Boundary terms in a cluster bound for the ionic Hubbard model on a chain with triangles and six sites per cell at n = 1

Spin-½ electrons move on an infinite one-dimensional lattice with sites A, B, C, D, E and F in each cell. Each cell's bonds, with the far end's cell offset in brackets, are of four types:
  α: A–B, E–F
  β: A–C, A–D, C–F, D–F
  γ: A–F
  δ: F–A(1)
Coordination numbers are 5 for A and F, 1 for B and E, and 2 for C and D.

  H = −Σ_bonds t T_ij + Σ_sites [U d_i + ε n_i],

with T_ij = Σ_σ (c†_iσ c_jσ + h.c.), n_i = n_i↑ + n_i↓ and d_i = n_i↑ n_i↓. Here t = 1 and U = 8; ε = −1 on A and F; ε = 1 on B, C, D and E. There is n = 1 electron per site, and e is the ground-state energy per site.

Take the cluster A0 C0 E0 F0 A1, with sites numbered 1 to 5 in that order. Sites are named by position, so B1 is site B of cell 1. Which equalities between the means of equivalent operators raise its lower bound on e most, starting from equal weights?

Bounds are rounded outwards (lower ones down, upper ones up). Gaps and percentages come from the printed numbers.

Averaging a ground state over the lattice's symmetries keeps its energy and gives equivalent terms equal means. The equivalent sites are A ~ F, B ~ E and C ~ D. So if a cluster operator h has the same total coefficient, for each type of term, as one cell of H − μ Σ n_i, then 6e − 6μ = ⟨h⟩, which is at least the lowest level λ of h over all sectors of particle number and Sᶻ. Each bound has its own best μ, and a cluster's means refer to a mixture of the lowest states of h with the right density. The cluster has the bonds α 34, β 12 24, γ 14, δ 45. Equal weights give
  h = −2(T_12 + T_24 + T_34) − (T_14 + T_45) + (16/3)(d_1 + d_4 + d_5) + 16(d_2 + d_3) − (2/3)(n_1 + n_4 + n_5) + 2(n_2 + n_3) − μ[(2/3)(n_1 + n_4 + n_5) + 2(n_2 + n_3)],
and e ≥ −0.2451 at μ ≈ 6.14. The largest sector has 100 states. Some of the means that should agree are (uncertified)
  d_1 0.047, d_4 0.099, d_5 0.030;
  n_1 0.970, n_4 1.020, n_5 1.010;
  T_12 1.182, T_24 0.523.

Upper bounds come from trial states. Uncorrelated sites, filled at random so as to minimize just the on-site terms, have energy 1/3. A Hartree–Fock state in a doubled cell (local spins up to 0.48, hardly any net spin) gives e ≤ 0.0297. Matrix-product states of bond dimension 16, 40 and 100 give e ≤ −0.0239, −0.0306 and −0.0310. A gap is the distance from a lower bound to −0.0310, relative to the energy 1/3 + 0.0310 ≈ 0.3643 gained over the uncorrelated sites.

If operators O₁ and O₂ are equivalent in the lattice, a multiple of O₁ − O₂ may be added to h, and the best one forces ⟨O₁⟩ = ⟨O₂⟩. We write S_i for the spin at i, X_ij = Σ_σ (c†_iσ c_jσ + h.c.) n_i,−σ and Y_ij = Σ_σ (c†_iσ c_jσ + h.c.)(n_i,−σ − n_j,−σ)². For the five types of operator whose means disagree most, among simple ones on up to three orbitals, imposing just the most violated relation gives
  n_4 T_12 − n_1 T_24, with mean 0.745: e ≥ −0.2184;
  Y_12 − Y_24, with mean 0.716: e ≥ −0.2162;
  T_12 − T_24, with mean 0.659: e ≥ −0.2180;
  S_2·S_4 − S_1·S_2, with mean 0.488: e ≥ −0.2072;
  n_1 S_2·S_4 − n_4 S_1·S_2, with mean 0.485: e ≥ −0.2080.
Each step below makes such trials and keeps the best, reoptimizing all coefficients. An arrow is a translation, and ~ another symmetry.
step | O₁ | O₂ | their sites | ⟨O₁⟩, ⟨O₂⟩ before | both after | lower bound | its rise as a share of the starting gap
1 | S_2·S_4 | S_1·S_2 | C0 F0 ~ A0 C0 | −0.118, −0.606 | −0.391 | −0.2072 | 18%
2 | n_5 d_4 | n_4 d_5 | A1 F0 ~ F0 A1 | 0.076, 0.012 | 0.080 | −0.1999 | 3.4%
3 | n_5 | n_4 | A1 ~ F0 | 1.085, 1.008 | 1.048 | −0.1913 | 4.0%
4 | X_45 | X_54 | F0 A1 ~ A1 F0 | 0.396, 0.260 | 0.328 | −0.1740 | 8.1%
5 | n_2 d_4 | n_2 d_1 | C0 F0 ~ C0 A0 | 0.076, 0.013 | 0.058 | −0.1637 | 4.8%
6 | Y_12 | Y_24 | A0 C0 ~ C0 F0 | 0.828, 0.664 | 0.742 | −0.1602 | 1.6%
7 | n_1 n_2 | n_2 n_4 | A0 C0 ~ C0 F0 | 0.963, 0.935 | 0.942 | −0.1576 | 1.2%
8 | X_42 | X_12 | F0 C0 ~ A0 C0 | 0.533, 0.463 | 0.494 | −0.1534 | 2.0%
9 | d_4 | d_5 | F0 ~ A1 | 0.105, 0.098 | 0.102 | −0.1514 | 0.9%

At step 4 the largest mismatch, 0.146 between Y_12 and Y_24, would have gained 0.0026, against 0.0173 for the one kept. Steps 1, 2, 4, 5, 6, 7 and 8 bring in operators that h did not contain. Rounded to three decimals, the final certificate, at μ = 5.393, adds to h
  0.275(S_2·S_4 − S_1·S_2) + 0.723(n_5 d_4 − n_4 d_5) + 4.331(n_5 − n_4) + 0.518(X_45 − X_54) + 3.184(n_2 d_4 − n_2 d_1) + 0.941(Y_12 − Y_24) + 2.513(n_1 n_2 − n_2 n_4) + 0.782(X_42 − X_12) + 4.577(d_4 − d_5).
With 0, 1, 2, … electrons the lowest levels are about 0.00, −11.97, −23.58, −31.66, −33.266, −33.266, −33.266, −32.96, −29.21, −21.24, −12.72. The proved minimum gives e ≥ [−33.2659 + 5.393 × 6]/6 ≥ −0.1514.

Optimizing the weights of H's terms imposes 5 relations and gives −0.1557. Whole families, with P_ij = c†_i↑ c†_i↓ c_j↓ c_j↑ + h.c., S_ij = ½ c†_i σ c_j + h.c. (σ being the Pauli matrices) and R_kij = c†_k↑ c†_k↓ (c_i↓ c_j↑ + c_j↓ c_i↑) + h.c., add to that:
family | more relations | lower bound | share of that gap closed
+ X_ij | 4 | −0.1499 | 4.7%
+ n_i d_j | 4 | −0.1507 | 4.0%
+ S_i·S_j | 1 | −0.1550 | 0.6%
+ n_k S_i·S_j | 1 | −0.1551 | 0.5%
+ n_i n_j | 1 | −0.1552 | 0.4%
+ R_kij | 1 | −0.1554 | 0.2%
+ P_ij | 1 | −0.1555 | 0.2%
+ n_k T_ij | 1 | −0.1555 | 0.2%
+ S_k·S_ij | 1 | −0.1556 | 0.1%
+ the families on up to two orbitals together | 13 | −0.1487 | 5.6%
+ the families on up to three orbitals together | 19 | −0.1478 | 6.3%
The first eight families' largest mismatches at the optimized weights are X_45 0.368 against X_54 0.283; n_4 d_5 0.100 against n_5 d_4 0.089; S_2·S_4 −0.367 against S_1·S_2 −0.411; n_1 S_2·S_4 −0.382 against n_4 S_1·S_2 −0.425; n_1 n_2 0.946 against n_2 n_4 0.941; R_124 0.023 against R_412 0.007; P_24 0.061 against P_12 0.058; n_4 T_12 0.915 against n_1 T_24 0.905.
The families d_i d_j, d_k T_ij, Y_ij and d_k S_i·S_j, with four relations in all, gain next to nothing alone and have no row. The last row took 0.3 s from a warm start, and the nine chosen relations reach 96% of its gain over their starting point.

The gap 0.1168 of the best bound splits among the terms of H by the difference of their uncertified means:
term | coefficient per site | mean in the bound | in the best trial state | part of the gap
d_i on A and F | 8/3 | 0.09978 | 0.09524 | −0.0121
n_i on A and F | −1/3 | 1.04565 | 1.05295 | −0.0024
d_i on B and E | 8/3 | 0.01794 | 0.01528 | −0.0071
n_i on B and E | 1/3 | 0.98965 | 0.98312 | −0.0022
d_i on C and D | 8/3 | 0.05088 | 0.01792 | −0.0879
n_i on C and D | 1/3 | 0.96471 | 0.96393 | −0.0003
T_ij on α bonds | −1/3 | 0.63394 | 0.68146 | −0.0158
T_ij on β bonds | −2/3 | 0.85955 | 0.51330 | 0.2308
T_ij on γ bonds | −1/6 | 0.09968 | 0.17897 | −0.0132
T_ij on δ bonds | −1/6 | 0.59589 | 0.43457 | 0.0269
These approximate parts add up to 0.1167.

Result: −0.1478 ≤ e ≤ −0.0310, a gap of 32%. The lower bound comes from adding the families on up to three orbitals together, by a separate certificate that is not shown. The best mean-field energy found, 0.0297, is too high by 0.0607 to 0.1775.